The monomer–dimer gas on the quartz net with two types of bond

The infinite quartz net has sites A, B and C in each cell (r₁,r₂,r₃). With a bare letter meaning cell 0, the bonds of type 1 are the translates of A–B(−1,0,0), A–C(−1,0,−1) and B–C; those of type 2 are the translates of A–B, A–C(0,−1,−1) and B–C(0,−1,0). Dimers cover bonds, no two sharing a site, with activity 2z on type 1 and z on type 2, where z = 1. Bound the pressure p = lim (ln Z)/N per site.

Bounds are rounded outwards (lower ones down, upper ones up). Gaps and percentages come from the printed numbers.

By Heilmann–Lieb the matching polynomial's roots are real, with squares x ≤ 4×5 = 20, as a path continues along bonds of total weight at most 5. So p is the mean of g(x) = ½ ln(1 + x), whose derivatives alternate in sign. By Godsil, ⟨xᵏ⟩ counts closed walks of length 2k on the tree of self-avoiding paths, each outward step weighted by its activity over z.

From any site, the paths of 1, 2, … steps weigh 6, 26, 114, 498, 2178, and the closed walks of 2, 4, … steps 6, 6² + 2×2×4 + 2×5 = 62, 6³ + 2×6×26 + 2×2×4² + 2×5² + 114 = 756, then 10022 and 139836.
With three rings of 6 bonds per cell, of total weight 24, the mean first departs from that on the tree of all non-reversing paths at k = 6: 2020316 − 12×24/3 = 2020220.

For k = 0, 1, …, the moments mₖ = ⟨xᵏ⟩ begin 1, 6, 62, 756, 10022, 139836, 2020220, 29933448. The means of (20 − x)xᵏ begin 14, 58, 484, 5098, 60604, 776500.

A Gauss, Radau or Lobatto rule replaces the spectrum by a few weighted nodes with the same moments up to order K, fixing none, one or both ends of x's range as nodes. The others are the roots of a polynomial that is orthogonal under the weight which vanishes at those ends. The rule integrates a Hermite interpolant of g, whose remainder has one sign, so rules with a node at 0 give lower bounds and the others upper bounds.
K = 1: Lobatto gives (7/10) g(0) + (3/10) g(20), so p ≥ 0.456.
   Gauss gives g(6), so p ≤ 0.973.
K = 2: Radau gives (13/31) g(0) + (18/31) g(31/3), so p ≥ 0.704.
   Radau gives (98/111) g(29/7) + (13/111) g(20) ≈ 0.7229 + 0.1783, so p ≤ 0.902.
K = 3: Lobatto gives (853/2420) g(0) + 0.5963 g(242/29) + (173/3380) g(20) ≈ 0 + 0.666 + 0.078, so p ≥ 0.744.
   Gauss, from the roots of 13x² − 192x + 346, gives 0.6310 g((96 − √4718)/13) + 0.36897 g((96 + √4718)/13) ≈ 0.3571 + 0.4824, so p ≤ 0.840.
K = 4: Radau, from the roots of 173x² − 3315x + 12457, gives 0.26435 g(0) + 0.48564 g(5.133) + 0.25001 g(14.03) ≈ 0 + 0.440 + 0.339, so p ≥ 0.779.
   Radau, from the roots of 853x² − 10825x + 15357, gives 0.5589 g(1.627) + 0.4176 g(11.06) + 0.02351 g(20) ≈ 0.270 + 0.520 + 0.036, so p ≤ 0.826.
K = 5: Lobatto, from the roots of 5119x² − 87300x + 278561, gives 0.2359 g(0) + 0.4517 g(4.250) + 0.30134 g(12.804) + 0.01109 g(20) ≈ 0 + 0.3745 + 0.3955 + 0.0169, so p ≥ 0.786.
   Gauss, from the roots of 3293x³ − 77610x² + 451417x − 386190, gives 0.4431 g(1.030) + 0.3795 g(7.647) + 0.1774 g(14.89) ≈ 0.1569 + 0.4093 + 0.2453, so p ≤ 0.812.
K = 6: Radau, from the roots of 64365x³ − 1797629x² + 14201430x − 27757861, gives 0.1925 g(0) + 0.3749 g(2.923) + 0.3016 g(9.541) + 0.1310 g(15.46) ≈ 0 + 0.2562 + 0.3552 + 0.1835, so p ≥ 0.794.
   Radau, from the roots of 657025x³ − 14101031x² + 72505750x − 52139139, gives 0.4044 g(0.8559) + 0.3680 g(6.638) + 0.2223 g(13.97) + 0.005270 g(20) ≈ 0.125 + 0.374 + 0.301 + 0.008, so p ≤ 0.808.

Gaps are relative to the last row's midpoint, p ≈ 0.801, and some odd K are skipped.
K | p ≥ | p ≤ | gap/p
6 | 0.794 | 0.808 | 1.7%
7 | 0.7968 | 0.8041 | 0.91%
8 | 0.7991 | 0.8031 | 0.50%
10 | 0.8003 | 0.8016 | 0.16%
12 | 0.80072 | 0.80114 | 0.052%
14 | 0.80084 | 0.80099 | 0.019%
These rules and 14 exact moments took 0.6 s. The Mayer series begins 3 − 31/2 + 126 − 5011/4 ≈ −1139, with growing terms. At K = 8, knowing only x ≤ 40 gives p ≤ 0.8037, and having no ceiling p ≤ 0.8041, which multiply the gap by 1.2 and 1.3.

The covered share of the sites is ρ = ⟨zx/(1 + zx)⟩. Its derivatives in x alternate too, and the rules without the top node are Padé approximants. These are the first few.
ρ ≤ 6z/(1 + 6z) ≤ 0.8572
ρ ≥ 18z/(3 + 31z) ≥ 0.5294
ρ ≤ (78z + 346z²)/(13 + 192z + 346z²) ≤ 0.7696
ρ ≥ (1038z + 9164z²)/(173 + 3315z + 12457z²) ≥ 0.6398
ρ ≤ (19758z + 261494z² + 386190z³)/(3293 + 77610z + 451417z² + 386190z³) ≤ 0.7267
K = 14 gives 0.69573 ≤ ρ ≤ 0.69672. The Bethe approximation, which ignores rings, gives p ≈ 0.80083, and that lies 0.0012% of p below the lower bound.